Lower bounds from spin-reflection positivity for a 12-site piece of the triangular lattice in the attractive Hubbard model

The sites, with one orbital each, lie on a triangular grid:

   1
 2   3   4   5   6
       7   8   9
    10  11
          12

The 19 nearest-neighbour bonds are 1–2–3–4–5–6, 7–8–9, 10–11–12, 1–3, 3–7, 4–7, 4–8, 5–8, 5–9, 6–9, 7–10, 7–11 and 8–11. The Hamiltonian is H = −t Σ hᵢⱼ + U Σ nᵢ↑nᵢ↓, where hᵢⱼ = Σσ (c†ᵢσ cⱼσ + h.c.) hops along a bond. Here t = 1 and U = −6, so energies are in units of t.

E(N) is the lowest energy of this finite lattice model with N electrons. We certify E(6) and its even neighbours.

Bounds are rounded outwards (lower ones down, upper ones up), unless marked ≈. Differences and percentages come from the printed numbers, and errors marked < are rounded up.

Every multiplet of 6 electrons has a state with three of each spin. Its amplitudes form a 220×220 matrix W, indexed by the up and down occupations a and b. H acts as L(W) = TW + WT + D∘W, where T is the one-body operator for three spinless fermions, ∘ multiplies entries and D(a, b) = −6a·b. So D is minus a Gram matrix.

Replacing a Hermitian W by |W| can't raise that term and changes no other, so some lowest state has W₀ ⪰ 0 (Lieb). If W ≻ 0 and L(W) ⪰ eW, then E(6) tr(W₀W) = tr(W₀L(W)) ≥ e tr(W₀W). This matrix form of Barta's bound needs only 220×220 factorizations for 48,400 amplitudes. The one-electron levels are −3.772, −2.270, −1.929, −0.797, −0.191, 0.251, 0.774, 1, 1.163, 1.739, 1.845 and 2.186. W = 1 has L(W) = 2T − 18, so the lowest three give e ≈ 2×(−7.971) − 18 = −33.942. The best determinant found gives −22.83610 and a converged Lanczos vector −24.61245. Errors below are measured from the latter, as shares of the correlation energy between the two, 1.77635.

The matrix exp(−βT) is a number-projected BCS state, and multiplying its entries by exp(−gD), a Gutzwiller factor, keeps it positive. With tr W² = 1 and δ = 10⁻⁷ added to the diagonal, the largest e and the Rayleigh quotient bracket E(6) (a dash is below −100):

β | g = 0 | g = 0.05 | g = 0.1 | g = 0.2 | g = 0.3
0.15 | [−28.6, −21.8] | [−29.6, −21.0] | [−30.5, −20.3] | [−31.9, −19.3] | [−32.8, −18.7]
0.3 | [−27.7, −23.4] | [−26.9, −23.0] | [−28.1, −22.2] | [−30.1, −20.6] | [−31.6, −19.5]
0.4 | [−45, −23.64] | [−25.7, −23.64] | [−26.9, −23.0] | [−29.1, −21.4] | [−30.9, −20.0]
0.7 | [–, −22.7] | [−39, −23.91] | [−25.51, −24.18] | [−27.3, −22.9] | [−29.5, −21.1]
1.5 | [–, −21.2] | [−59, −23.0] | [−35, −24.12] | [−28.6, −23.95] | [−28.7, −22.1]
3 | [–, −20.9] | [−71, −22.7] | [−65, −23.86] | [−62, −23.95] | [−59, −22.3]

The best lower bound here, at β = 0.7 and g = 0.1, errs by 51%, and the best upper bound, at the same point, by 24%. Lanczos vectors grown from W = 1 needn't be positive, so δ is tuned for their lower bounds.

steps | least eigenvalue of W | δ | E(6) ≥ | error | E(6) ≤ | error
4 | −0.01 | 0.03 | −26.34 | 97% | −23.697 | 52%
8 | −0.01 | 0.1 | −27.59 | 168% | −24.494 | 6.7%
12 | −0.007 | 0.03 | −28.71 | 231% | −24.6053 | 0.40%
16 | −2×10⁻⁴ | 0.001 | −25.33 | 40% | −24.61166 | 0.044%
24 | 4×10⁻⁵ | 10⁻⁴ | −24.97 | 20% | −24.61244 | 0.00056%
32 | 4×10⁻⁵ | 10⁻⁵ | −24.627 | 0.82% | −24.61245 | <0.0006%

After 85 Lanczos steps, W's eigenvalues begin 0.731, 0.295, 0.239, 0.226 and 0.217. With δ = 10⁻⁹ it proves −24.61246 ≤ E(6) ≤ −24.61245, in 0.3 s. Other sectors go the same way.

N | size of W | free electrons | E(N) ≥ | E(N) ≤ | E(N) − E(N − 2)
2 | 12 | −7.544 | −9.3727 | −9.3726 | –
4 | 66 | −12.084 | −17.1470 | −17.1469 | [−7.7744, −7.7742]
6 | 220 | −15.942 | −24.6125 | −24.6124 | [−7.4656, −7.4654]
8 | 495 | −17.536 | −31.1001 | −31.1000 | [−6.4877, −6.4875]
10 | 792 | −17.918 | −37.1693 | −37.1692 | [−6.0693, −6.0691]

So at N = 6 the next pair costs 0.9777 to 0.9781 more than the last, against 2.264 for free electrons.